The equation of state of the extended Hubbard model on a chain with triangles, four-rings, pentagons and four sites per cell

Spin-½ electrons move on an infinite one-dimensional lattice with sites A, B, C and D in each cell. Each cell's bonds, with the far end's cell offset in brackets, are of four types:
  α: A–B, A–B(1)
  β: B–C, B–D
  γ: C–D
  δ: C–D(1), D–C(1)
Coordination numbers are 2 for A, and 4 for B, C and D.

  H = Σ_bonds [−t T_ij + V n_i n_j] + Σ_sites U d_i,

with T_ij = Σ_σ (c†_iσ c_jσ + h.c.), n_i = n_i↑ + n_i↓ and d_i = n_i↑ n_i↓. Here t = 1, V = 1.5 and U = 10. Let e(n) be the ground-state energy per site at n electrons per site. What do bounds on it prove about the chemical potential, the charge gap at n = 3/4 and phase separation?

Bounds are rounded outwards (lower ones down, upper ones up), and the lines' intercepts down. Percentages come from the printed numbers.

Lower bounds come from Anderson's argument. In a symmetry-averaged state equivalent terms have equal means, so one cell of H − μ Σ n_i has the same mean as any cluster operator h with the same total coefficient for each type of term. That mean is at least the lowest level of h over all particle numbers, or the sum of these if several clusters share h. The equivalent sites are C ~ D. The coefficients are optimized on the sites A0 B0 C0 D0 (I) and B0 C0 D0 C1 (II), and then on A0 B0 C0 D0 A1 B1 C1 D1, there with T_ij and S_i·S_j allowed on further pairs (S_i the spin at i), in 7 s a point. Sites are named by position, so B1 is site B of cell 1. Upper bounds are from matrix-product states of bond dimension up to 56. The gap between the two is given relative to the energy that the upper bound gains over uncorrelated sites, filled at random so as to minimize just the on-site terms.

At n = 3/4, with sites numbered from 1 as listed, the coefficients on four sites, at μ = 5.09, round to
  h on I = −2 T_12 − 1.14(T_23 + T_24)/2 − 0.07 T_34 + 10 d_1 + 8.74 d_2 + 1.49(d_3 + d_4)/2 + 3 n_1 n_2 + 0.25(n_2 n_3 + n_2 n_4)/2 − 0.15 n_3 n_4 − 5.09 n_1 − 2.97 n_2 − 0.3(n_3 + n_4)/2.
  h on II = −0.14 T_12 − 0.72 T_13 − 0.93 T_23 − 2 T_34 + 1.26 d_1 + 1.32 d_2 + 12.79 d_3 + 4.4 d_4 + 0.53 n_1 n_2 + 2.22 n_1 n_3 + 1.65 n_2 n_3 + 3 n_3 n_4 − 2.12 n_1 − 1.87 n_2 − 5.8 n_3 − 2.21 n_4.
With 0, 1, 2, … electrons the lowest levels are about 0.00, −6.32, −7.602, −7.607, −7.607, −7.05, −6.37, 2.18, 15.91 on I; 0.00, −6.93, −8.543, −8.544, −8.23, −7.19, −5.49, 4.25, 25.37 on II. The proved minima give e ≥ [−7.6067 − 8.5444 + 5.09 × 3]/4 ≥ −0.221. A separate certificate, not shown, has less rounded coefficients, and its own minima over all particle numbers give −0.219.

The table's other lower bounds, including all those on 8 sites, come from separate certificates that are not shown. Unless stated otherwise, what follows uses the better lower bound in each row. Each certificate holds at every density, as a line of slope μ below e(n).
n | lower bound, 4 sites | lower bound, 8 sites | upper bound | uncorrelated sites | gap | the better bound's line
1/8 | −0.469 | −0.469 | −0.412 | 0.041 | 13% | −0.001 − 3.747n
1/4 | −0.880 | −0.774 | −0.641 | 0.164 | 17% | −0.376 − 1.593n
1/2 | −1.077 | −0.748 | −0.515 | 0.656 | 20% | −1.322 + 1.148n
3/4 | −0.219 | 0.225 | 0.369 | 1.477 | 13% | −3.637 + 5.149n
1 | 1.514 | 1.904 | 2.194 | 2.625 | 67% | −8.024 + 9.928n
5/4 | 4.798 | 5.090 | 5.372 | 6.602 | 23% | −13.672 + 15.009n
3/2 | 9.037 | 9.188 | 9.421 | 10.906 | 16% | −18.354 + 18.361n
13/8 | 11.604 | 11.718 | 11.884 | 13.182 | 13% | −22.386 + 20.987n
7/4 | 14.400 | 14.457 | 14.618 | 15.539 | 17% | −25.904 + 23.063n
Exactly, e(0) = 0 and e(2) = 20.5.

Since e is convex, its slopes on either side of n lie between those of any chords to a lower and a higher density. The best chords give:
  n = 1/8: μ ≥ (−0.469 − 0)/0.125 ≥ −3.76 and μ ≤ (−0.641 + 0.469)/0.125 ≤ −1.37
  n = 1/4: μ ≥ (−0.774 + 0.412)/0.125 ≥ −2.90 and μ ≤ (−0.515 + 0.774)/0.25 ≤ 1.04
  n = 1/2: μ ≥ (−0.748 + 0.641)/0.25 ≥ −0.43 and μ ≤ (0.369 + 0.748)/0.25 ≤ 4.47
  n = 3/4: μ ≥ (0.225 + 0.515)/0.25 ≥ 2.96 and μ ≤ (2.194 − 0.225)/0.25 ≤ 7.88
  n = 1: μ ≥ (1.904 − 0.369)/0.25 ≥ 6.14 and μ ≤ (5.372 − 1.904)/0.25 ≤ 13.88
  n = 5/4: μ ≥ (5.090 − 2.194)/0.25 ≥ 11.58 and μ ≤ (9.421 − 5.090)/0.25 ≤ 17.33
  n = 3/2: μ ≥ (9.188 − 5.372)/0.25 ≥ 15.26 and μ ≤ (11.884 − 9.188)/0.125 ≤ 21.57
  n = 13/8: μ ≥ (11.718 − 9.421)/0.125 ≥ 18.37 and μ ≤ (14.618 − 11.718)/0.125 ≤ 23.20
  n = 7/4: μ ≥ (14.457 − 11.884)/0.125 ≥ 20.58 and μ ≤ (20.5 − 14.457)/0.25 ≤ 24.18
The charge gap at n = 3/4, the jump of the slope, is at most 7.88 − 2.96 = 4.92. Chords cannot show that it is positive.

If two densities coexist, e is linear between them. That rules out these pairs, and any that enclose them:
  0 and 1/4: mixed with weights 1/2 and 1/2, they have energy at least −0.387, but e(1/8) ≤ −0.412;
  1/8 and 1/2: mixed with weights 2/3 and 1/3, they have energy at least −0.562, but e(1/4) ≤ −0.641;
  1/4 and 3/4: mixed with weights 1/2 and 1/2, they have energy at least −0.275, but e(1/2) ≤ −0.515;
  1/2 and 1: mixed with weights 1/2 and 1/2, they have energy at least 0.578, but e(3/4) ≤ 0.369;
  3/4 and 5/4: mixed with weights 1/2 and 1/2, they have energy at least 2.657, but e(1) ≤ 2.194;
  1 and 3/2: mixed with weights 1/2 and 1/2, they have energy at least 5.546, but e(5/4) ≤ 5.372;
  5/4 and 13/8: mixed with weights 1/3 and 2/3, they have energy at least 9.508, but e(3/2) ≤ 9.421;
  13/8 and 2: mixed with weights 2/3 and 1/3, they have energy at least 14.645, but e(7/4) ≤ 14.618.

At a given μ the density minimizes e − μn. A line a + sn and a trial value Φ of e − μn then require a + (s − μ)n ≤ Φ.
  At μ = 1.5 the state with n = 1/2 reaches −1.265, so n ≥ (−1.265 + 0.376)/(−1.593 − 1.5) ≥ 0.28 and n ≤ (−1.265 + 3.637)/(5.149 − 1.5) ≤ 0.66.
  At μ = 7 the state with n = 3/4 reaches −4.881, so n ≥ (−4.881 + 3.637)/(5.149 − 7) ≥ 0.67 and n ≤ (−4.881 + 8.024)/(9.928 − 7) ≤ 1.08.
  At μ = 12.5 the state with n = 1 reaches −10.306, so n ≥ (−10.306 + 3.637)/(5.149 − 12.5) ≥ 0.90 and n ≤ (−10.306 + 13.672)/(15.009 − 12.5) ≤ 1.35.
  At μ = 17.5 the state with n = 3/2 reaches −16.829, so n ≥ (−16.829 + 13.672)/(15.009 − 17.5) ≥ 1.26 and n ≤ (−16.829 + 22.386)/(20.987 − 17.5) ≤ 1.60.